28 strictly correlated electrons in a power-law cloud with a power-law core

In continuous three-dimensional space, 28 electrons have a density ρ that is the sum of a part ∝ (1 + r²/4)⁻⁴, holding 4, and a part ∝ (1 + r²/36)⁻⁵, holding 24. Pairs at distance d repel with w = 1/d. V is the least mean repulsion of any plan, a joint distribution of the 28 positions with density ρ.

Bounds on V are rounded outwards (lower ones down, upper ones up), and percentages come from the printed numbers unless stated otherwise. Each ⟨1/r⟩_k is rounded up.

A simple plan puts electron k in the k-th concentric shell of unit charge, in a random direction. By Newton's theorem it sees the inner ones as central charges, so V ≤ Σ(k − 1)⟨1/r⟩_k ≤ 1·1.03 + 2·0.815 + 3·0.692 + 4·0.608 + 5·0.545 + 6·0.496 + 7·0.456 + 8·0.422 + 9·0.394 + 10·0.369 + 11·0.347 + 12·0.327 + 13·0.309 + 14·0.293 + 15·0.278 + 16·0.264 + 17·0.250 + 18·0.237 + 19·0.225 + 20·0.212 + 21·0.200 + 22·0.188 + 23·0.175 + 24·0.162 + 25·0.147 + 26·0.129 + 27·0.0973 ≤ 93.9.

Upper bounds. The mean number N(r) within r is 1, 2, … at r = 0.832, 1.11, 1.34, 1.55, 1.74, 1.93, 2.11, 2.29, 2.46, 2.63, 2.80, 2.97, 3.15, 3.33, 3.51, 3.70, 3.90, 4.11, 4.34, 4.59, 4.86, 5.16, 5.52, 5.94, 6.48, 7.24, 8.55. Cut ρ into 2800 thin shells of equal weight, deal them into 100 equally likely configurations, optimize each one's angles and rotate it at random. Placing electrons at N(r) = t, 1 + t, 2 + t, … for 0 < t < 1 gives V ≤ 85.252, the zigzag t, 2 − t, 2 + t, 4 − t, 4 + t, … gives 85.200, and annealing the deal gives 85.170 (22 s).

Lower bounds. Suppose w ≥ g = u(r) + u(r′) + Σ_{l≤L} K_l(r, r′) P_l(cos θ) at all radii and mutual angles θ, where each kernel K_l is positive semidefinite. Summed over all pairs and self-pairs, its term is a sum of squared multipole moments, which average at least those of ρ (zero for l > 0). So V ≥ 27∫ρu + ½∬ρρK₀ − ½Σ∫ρK_l(r, r). A semidefinite program finds g in 22 radial splines, and interval arithmetic checks it everywhere, lowering it slightly where needed. Gaps to the best plan are relative to its repulsion:
L | unknowns | V ≥ | gap | time | g at r = r′ = 3.3
0 | 253 | 60.934 | 28% | 4 s | 0.152
1 | 506 | 79.046 | 7.2% | 12 s | 0.214 + 0.096 cos θ
2 | 759 | 82.849 | 2.7% | 14 s | 0.234 + 0.126 cos θ + 0.044 P₂
3 | 1012 | 84.541 | 0.74% | 19 s | 0.248 + 0.153 cos θ + 0.076 P₂ + 0.029 P₃
4 | 1265 | 84.965 | 0.24% | 26 s | 0.255 + 0.167 cos θ + 0.094 P₂ + 0.044 P₃ + 0.014 P₄
6 | 1771 | 85.088 | 0.096% | 37 s | 0.259 + 0.176 cos θ + 0.106 P₂ + 0.056 P₃ + 0.023 P₄ + 0.007 P₅
8 | 2277 | 85.094 | 0.089% | 65 s | 0.259 + 0.176 cos θ + 0.107 P₂ + 0.056 P₃ + 0.023 P₄ + 0.007 P₅
Terms of g under 0.0005 in size are left out.

So 85.094 ≤ V ≤ 85.170. What follows is uncertified. In the best plan, multipole fluctuations account for 2% of the unrounded gap (l = 1), 4% (l = 2), 4% (l = 3), 3% (l = 4) and 3% (l = 5). The rest is any other l, w − g on the plan's pairs, and discretization.

The bound's derivative approximates the Kantorovich potential v = δV/δρ; a trap −v would balance the repulsion. The last three columns are averages over the best plan, for an electron at r and for the count within r:
r | N(r) | ρ | v − v(12) | r² × outward force | distance to nearest neighbour | count's variance
0.46 | 0.20 | 0.47 | 7.61 | 0.14 | 1.5 | 0.2
0.68 | 0.59 | 0.40 | 7.44 | 0.42 | 1.5 | 0.2
1.5 | 3.75 | 0.17 | 6.47 | 2.98 | 1.7 | 0.2
2 | 6.39 | 0.11 | 5.80 | 5.35 | 1.8 | 0.8
2.5 | 9.24 | 0.074 | 5.14 | 7.95 | 2.0 | 0.4
3.1 | 12.72 | 0.047 | 4.42 | 11.05 | 2.3 | 1.1
3.6 | 15.47 | 0.032 | 3.87 | 13.46 | 2.5 | 0.5
4.2 | 18.39 | 0.020 | 3.29 | 15.99 | 2.9 | 0.8
5 | 21.48 | 0.010 | 2.63 | 18.69 | 3.3 | 0.5
6.2 | 24.51 | 0.0038 | 1.85 | 21.43 | 4.1 | 0.6
9.5 | 27.39 | 0.00027 | 0.556 | 24.77 | 6.4 | 0.2
12 | 27.82 | 4.6×10⁻⁵ | 0 | 25.53 | 8.9 | 0.1

How closely the rounded series for g follow w at r = r′ = 3.3:
θ | w | L = 1 | L = 2 | L = 4 | L = 8
15° | 1.161 | 0.307 | 0.395 | 0.546 | 0.590
30° | 0.585 | 0.297 | 0.371 | 0.473 | 0.495
45° | 0.396 | 0.282 | 0.334 | 0.383 | 0.388
60° | 0.303 | 0.262 | 0.292 | 0.303 | 0.303
75° | 0.249 | 0.239 | 0.249 | 0.248 | 0.248
90° | 0.214 | 0.214 | 0.212 | 0.213 | 0.214
105° | 0.191 | 0.189 | 0.184 | 0.191 | 0.191
120° | 0.175 | 0.166 | 0.166 | 0.175 | 0.175
150° | 0.157 | 0.131 | 0.152 | 0.155 | 0.157
180° | 0.152 | 0.118 | 0.152 | 0.152 | 0.150

Each program's dual is a relaxed pair distribution. In any plan 28 + 2⟨Σ_{i<j} P_l(cos θ)⟩ is a mean square, but these distributions need to keep it nonnegative only for l ≤ L:
l | L = 1 | L = 2 | L = 4 | L = 8 | plan
1 | 0.3 | 0.1 | 0.1 | 0.2 | 0.1
2 | −342 | 1.1 | 1.0 | 1.0 | 0.9
3 | 67 | −347 | 2.8 | 2.7 | 2.7
4 | 297 | 268 | 7 | 6 | 6
5 | −20 | 13 | −141 | 16 | 15
6 | −184 | 251 | 179 | 17 | 30